Lowest level of a nonomino with free, repulsive and attractive walls

A B C D ·
E F G H I

In the union of these 9 unit squares, a particle has the energy ∫|∇ψ|² + ∮αψ², so that ∂ψ/∂n + αψ = 0 on the boundary. Here α = −1 along the bottom of EFGHI; α = 3 along the left of AE and the top of I; and α = 0 (free, or Neumann) on every other wall. Bound the lowest eigenvalue λ, in the continuum, and decide its sign. Where is the coarse lower bound's slack?

Bounds are rounded outwards (lower ones down, upper ones up). Gaps come from the printed numbers.

A constant ψ gives λ ≤ (3×3 − 1×5)/9 = 4/9. Along a straight run of squares, the energy per unit probability is at least the lowest level of an interval with the same length and end coefficients.

direction | runs | length | α at the ends | level ≥
along x | ABCD | 4 | 0, 3 | 0.1314
along x | EFGHI | 5 | 0, 3 | 0.0867
along y | AE, BF, CG, DH | 2 | −1, 0 | −1.0665
along y | I | 1 | −1, 3 | −0.6094

No square's two runs are cheaper than E's, so slicing gives λ ≥ −0.9798.

From above, try a piecewise bilinear ψ with these corner values:

 1  2  4  4  4  ·
 1  4  6  7  5  3
 3 10 15 17 17 16

Summed over A to I, ∫|∇ψ|² = (34 + 48 + 40 + 34 + 262 + 420 + 556 + 736 + 952)/6 = 1541/3 and ∫ψ² = (160 + 600 + 1012 + 916 + 856 + 2964 + 4834 + 5128 + 4258)/36 = 5182/9. The integral of ψ² is 3067/3 where α = −1 and 65/3 where α = 3. So λ ≤ −3993/5182 ≤ −0.7705.

Hersch's method gives each shared edge its own number p, and adds p∫ψ² over that edge to the energy on one side and −p∫ψ² on the other, which changes nothing in total. Each square then separates into intervals with these Robin coefficients at their ends (α at walls), and λ is at least the lowest square's level. The table gives each interval's two coefficients and its ground state, with rounded constants and coordinates measured within the square, and adds up the exact levels, each rounded down.

square | x ends: ground state | y ends: ground state | level ≥
A | (3, −0.658): sin(0.453x + 0.15) | (−0.8, 0): cosh(1.03(1−y)) | 0.2054 − 1.0659 = −0.8605
B | (0.658, −0.259): cos(0.449x − 0.97) | (−0.798, 0): cosh(1.03(1−y)) | 0.2014 − 1.0625 = −0.8611
C | (0.259, −0.049): cos(0.429x − 0.54) | (−0.788, 0): cosh(1.02(1−y)) | 0.1842 − 1.0452 = −0.8610
D | (0.049, 0): cos(0.220(1−x)) | (−0.706, 0): cosh(0.953(1−y)) | 0.0482 − 0.9078 = −0.8596
E | (3, −0.657): sin(0.456x + 0.15) | (−1, 0.8): cosh(1.03(1−y) + 1.0) | 0.2075 − 1.0666 = −0.8591
F | (0.657, −0.255): cos(0.454x − 0.97) | (−1, 0.798): cosh(1.03(1−y) + 1.0) | 0.2064 − 1.0673 = −0.8609
G | (0.255, −0.023): cos(0.458x − 0.51) | (−1, 0.788): cosh(1.03(1−y) + 1.0) | 0.2096 − 1.0708 = −0.8612
H | (0.023, 0.232): cos(0.490x − 0.047) | (−1, 0.706): cosh(1.05(1−y) + 0.82) | 0.2396 − 1.1008 = −0.8612
I | (−0.232, 0): cosh(0.501(1−x)) | (−1, 3): sinh(0.781(1−y) + 0.27) | −0.2512 − 0.6094 = −0.8606

Hence λ ≥ −0.8612, set by G and H. Subdividing tightens this. Each row below uses the optimal p on its grid for the lower bound, and Rayleigh–Ritz with piecewise biquadratic functions for the upper one. The best trial state's kinetic energy is 1.05. Graded parts grow as 1:3:5:… from both ends.

parts per side | numbers p | functions | lower | upper | gap/kinetic energy | time
1 | 11 | 51 | −0.8608 | −0.8498 | 1.0% | 7 ms
2 equal | 58 | 173 | −0.8572 | −0.8522 | 0.48% | 20 ms
4 graded | 260 | 633 | −0.8545 | −0.8530 | 0.14% | 30 ms
8 graded | 1096 | 2417 | −0.85359 | −0.85321 | 0.036% | 0.1 s
16 graded | 4496 | 9441 | −0.853335 | −0.853241 | 0.0090% | 0.4 s

The attraction pulls λ below zero, which the bilinear trial state is the first to prove.

With undivided squares, the best p makes all 9 levels equal, and their Lagrange multipliers act as probabilities. On the best trial state the 9 inequalities have a total slack of −0.853241 − (−0.8608) ≈ 0.0076. The shares, uncertified, are:

square | multiplier | trial probability | slack
H | 24.9% | 24.8% | 32.4%
G | 24.0% | 24.2% | 0.2%
I | 18.4% | 18.4% | 51.5%
F | 14.4% | 14.7% | 0.1%
D | 5.7% | 5.2% | 15.5%
C | 5.0% | 4.9% | 0.3%
E | 3.9% | 4.0% | <0.1%
B | 2.9% | 3.0% | <0.1%
A | 0.8% | 0.8% | <0.1%